An angle-dependent inverse-square term in three dimensions

(a) In polar coordinates in three dimensions, let K = −∇² + 4r² + V(θ)/r² with V = −(1/4) cos θ (ħ²/2m = 1). Decide whether K is bounded below on states with L_z = 2, and if so enclose its lowest energy E₀ there.
(b) As in (a), with V = −2 cos θ.
(c) As in (a), with V = −4 cos θ.

Bounds are rounded outwards (lower ones down, upper ones up). Gaps and percentages come from the rounded numbers as printed.

(a) Let Λ be the lowest level with L_z = 2 of the angular operator H = L² + V. The radial problem has Λ/r², so by Hardy's inequality K is bounded below in this sector if Λ > −1/4, and not if Λ < −1/4. Writing ψ = f(θ) sin²θ e^(2iϕ) turns H into −Δ + V on f, where Δf = f″ + 5f′ cot θ, with weight sin⁵θ, and V gains the constant 6. With c = cos θ ∈ [−1, 1] and the constant 6 included, V = 6 − c/4.

For real W(θ), integrating ‖f′ + Wf‖² by parts gives H = A†A + U, with A = d/dθ + W and U = V + div W − W², where div W = W′ + 5W cot θ. As A†A ≥ 0, Λ ≥ inf U, and a number lies under U if the difference can be written with no negative term. With W = a sin θ, U = a²c² + (6a − 1/4)c + 6 − a², and inf U is largest near a = 0.0417. For W = (1/24) sin θ,
  div W = c/4 and W² = 1/576 − c²/576
  U = c²/576 + 3455/576
  U − 3455/576 = c²/576 ≥ 0
so Λ ≥ 3455/576 > 5.998263.

Take f = 1 + c/20, so that f′ = −(1/20) sin θ. Averaging over the normalized measure, ⟨cⁿ⁺²⟩/⟨cⁿ⟩ = (n + 1)/(n + 7) and odd moments vanish, so ⟨c²⟩ = 1/7. Then
  norm = ⟨c²/400 + c/10 + 1⟩ = 1/2800 + 1 = 2801/2800
  kinetic = ⟨−c²/400 + 1/400⟩ = −1/2800 + 1/400 = 3/1400
  potential = ⟨−c³/1600 − c²/100 + 7c/20 + 6⟩ = −1/700 + 6 = 4199/700
and Λ ≤ (3/1400 + 4199/700)/(2801/2800) = 16802/2801 < 5.998572.

So K is bounded below in this sector. Its Friedrichs extension has E₀ = 4(1 + √(Λ + 1/4)), which increases with Λ: E₀ ≥ 4(1 + √(3599/576)) = 4 + √3599/6 > 13.998611 and E₀ ≤ 4(1 + √(70009/11204)) < 13.998858.

So 13.998611 ≤ E₀ ≤ 13.998858, a gap of 0.0018% of E₀ itself. Numerically (uncertified) E₀ ≈ 13.9988096. On the same scale the lower bound misses it by 0.0014%, and the upper by 0.00035%.

(b) With c = cos θ ∈ [−1, 1] and the constant 6 included, V = 6 − 2c.

With W = a sin θ, U = a²c² + (6a − 2)c + 6 − a², and inf U is largest near a = 0.329. For W = (1/3) sin θ,
  div W = 2c and W² = 1/9 − c²/9
  U = c²/9 + 53/9
  U − 53/9 = c²/9 ≥ 0
so Λ ≥ 53/9 > 5.88888.

Take f = 1 + c/3, so that f′ = −(1/3) sin θ. Averaging over the normalized measure, ⟨cⁿ⁺²⟩/⟨cⁿ⟩ = (n + 1)/(n + 7) and odd moments vanish, so ⟨c²⟩ = 1/7. Then
  norm = ⟨c²/9 + 2c/3 + 1⟩ = 1/63 + 1 = 64/63
  kinetic = ⟨−c²/9 + 1/9⟩ = −1/63 + 1/9 = 2/21
  potential = ⟨−2c³/9 − 2c²/3 + 2c + 6⟩ = −2/21 + 6 = 124/21
and Λ ≤ (2/21 + 124/21)/(64/63) = 189/32 = 5.90625.

So K is bounded below in this sector. Its Friedrichs extension has E₀ = 4(1 + √(Λ + 1/4)), which increases with Λ: E₀ ≥ 4(1 + √(221/36)) = 4 + 2√221/3 > 13.91071 and E₀ ≤ 4(1 + √(197/32)) = 4 + √394/2 < 13.92472.

So 13.91071 ≤ E₀ ≤ 13.92472, a gap of 0.10% of E₀ itself. Numerically (uncertified) E₀ ≈ 13.924031. On the same scale the lower bound misses it by 0.096%, and the upper by 0.0049%.

(c) With c = cos θ ∈ [−1, 1] and the constant 6 included, V = 6 − 4c.

With W = a sin θ, U = a²c² + (6a − 4)c + 6 − a², and inf U is largest near a = 0.639. For W = (5/8) sin θ,
  div W = 15c/4 and W² = 25/64 − 25c²/64
  U = 25c²/64 − c/4 + 359/64
  U − 167/30 = 25c²/64 − c/4 + 41/960 = (25/64)(c − 8/25)² + 13/4800 ≥ 0
so Λ ≥ 167/30 > 5.56666.

Take f = 1 + 2c/3 + c²/6, so that f′ = (−c/3 − 2/3) sin θ. Averaging over the normalized measure, ⟨cⁿ⁺²⟩/⟨cⁿ⟩ = (n + 1)/(n + 7) and odd moments vanish, so ⟨c²⟩ = 1/7 and ⟨c⁴⟩ = 1/21. Then
  norm = ⟨c⁴/36 + 2c³/9 + 7c²/9 + 4c/3 + 1⟩ = 1/756 + 1/9 + 1 = 841/756
  kinetic = ⟨−c⁴/9 − 4c³/9 − c²/3 + 4c/9 + 4/9⟩ = −1/189 − 1/21 + 4/9 = 74/189
  potential = ⟨−c⁵/9 − 13c⁴/18 − 16c³/9 − 2c²/3 + 4c + 6⟩ = −13/378 − 2/21 + 6 = 317/54
and Λ ≤ (74/189 + 317/54)/(841/756) = 4734/841 < 5.62902.

So K is bounded below in this sector. Its Friedrichs extension has E₀ = 4(1 + √(Λ + 1/4)), which increases with Λ: E₀ ≥ 4(1 + √(349/60)) = 4 + 2√5235/15 > 13.64710 and E₀ ≤ 4(1 + √(19777/3364)) = 4 + 2√19777/29 < 13.69868.

So 13.64710 ≤ E₀ ≤ 13.69868, a gap of 0.38% of E₀ itself. Numerically (uncertified) E₀ ≈ 13.698467. On the same scale the lower bound misses it by 0.37%, and the upper by 0.0016%.